The transverse-field Ising model on a polyhedron of 20 triangles and 4 quadrilaterals, at Γ = 1

With Pauli matrices on 16 sites, H = C − Γ Σ Xᵢ and C = Σ J ZᵢZⱼ over 38 bonds:
J = −1 on the path 1–2–…–16, 1–4, 1–5, 2–6, 3–6, 3–9, 3–10, 4–8, 4–9, 5–7, 5–8, 6–10, 7–10, 7–14, 7–15, 8–12, 8–14, 9–11, 9–12, 10–15, 11–15, 11–16, 12–14, 13–16
Bound the lowest energy E₀.

Bounds are rounded outwards (lower ones down, upper ones up), and the values g(b) are rounded down before they are summed. Errors come from the printed bounds.

C is least, −38, in 2 configurations, such as all up. So −38 − 16×1 = −54 ≤ E₀ ≤ −38. Give each site half of its bonds' energy, of size at most ½Σ|J|. Xᵢ anticommutes with that, so E₀ ≥ −4×√(1² + 1.5²) − 8×√(1² + 2.5²) − 4×√(1² + 3²) ≥ −41.401.

No off-diagonal element is positive, so E₀ ≥ min Hψ/ψ over configurations, for any ψ > 0 (Barta). Take ψ = r^(C/2) with r = 0.67. If flipping site i raises C by 2bᵢ, then Hψ/ψ = Σ g(bᵢ) with g(b) = −b/2 − 0.67ᵇ, which is at least −3.091 at b = 6, −2.636 at 5, −2.202 at 4, −1.801 at 3, −1.449 at 2, −1.17 at 1, −1 at 0, −0.993 at −1, −1.228 at −2, −1.825 at −3, −2.963 at −4, −4.907 at −5, −8.055 at −6. The worst configuration at 9 of the 27 values of C:
C | configurations | down spins of the worst | Hψ/ψ
−38 | 2 | {} | 4g(6) + 8g(5) + 4g(3) ≥ −40.656
−32 | 8 | {1} | 4g(6) + 6g(5) + 4g(3) + g(1) + g(−3) ≥ −38.379
−30 | 4 | {1,2} | 4g(6) + 4g(5) + 6g(3) + 2g(−1) ≥ −35.7
−26 | 32 | {7} | g(6) + 4g(5) + 2g(4) + 8g(3) + g(−6) ≥ −40.502
−16 | 416 | {3,7} | 2g(5) + 2g(4) + 7g(3) + g(2) + 2g(1) + g(−5) + g(−6) ≥ −39.034
−14 | 728 | {7,9} | 12g(3) + 2g(2) + 2g(−6) ≥ −40.62
−8 | 3280 | {1,7,9} | 8g(3) + 2g(2) + 3g(1) + g(−3) + 2g(−6) ≥ −38.751
2 | 8572 | {3,5,11,14} | 4g(2) + 8g(1) + 4g(−5) ≥ −34.784
18 | 8 | {1,3,6,8,11,13,15} | 2g(0) + 4g(−1) + g(−2) + 8g(−3) + g(−6) ≥ −29.855
The other 18 values of C give at least −38.848, so Barta's bound is E₀ ≥ −40.656.

The eigenvector certifies −39.80225 ≤ E₀ ≤ −39.80224. It has mean X ≈ 0.23, and weight ≈ 0.80 on the 2 minima of C. Optimized Barta and Rayleigh bounds, with sizes counted after symmetry, and errors from that upper end relative to the 1.80224 that it gains below −38:
  log ψ ∝ C (1 parameter): −40.643 (47%) and −39.441 (20%)
  a weight per bond (7 parameters, 0.1 s): −40.120 (18%) and −39.533 (15%)
  + ZᵢZⱼ at distance 2 (18 parameters, 0.3 s): −39.917 (6.4%) and −39.755 (2.6%)
  + all ZᵢZⱼ (24 parameters, 0.2 s): −39.890 (4.9%) and −39.772 (1.7%)
  + any function of each bᵢ (36 parameters, 1 s): −39.8075 (0.29%) and −39.8008 (0.080%)
Minimizing ⟨H⟩ subject only to ⟨O†O⟩ ≥ 0 needs no enumeration. It gives −39.988 (10%; 76 moments) with O spanned by 1 and single Paulis, −39.988 (10%; 229 moments, 0.1 s) with bond ZZ too and −39.8047 (0.14%; 1962 moments, 7 s) with all bond strings.

The two simple lower bounds at other fields, each retuned:
Γ | anticommutation ≥ | r | Barta ≥ | E₀ ≤
0.25 | −38.23 | 0.53 | −38.26 | −38.11
3 | −61.63 | 0.8301 | −58.25 | −54.37
10 | −164.68 | 0.9486 | −162.74 | −161.04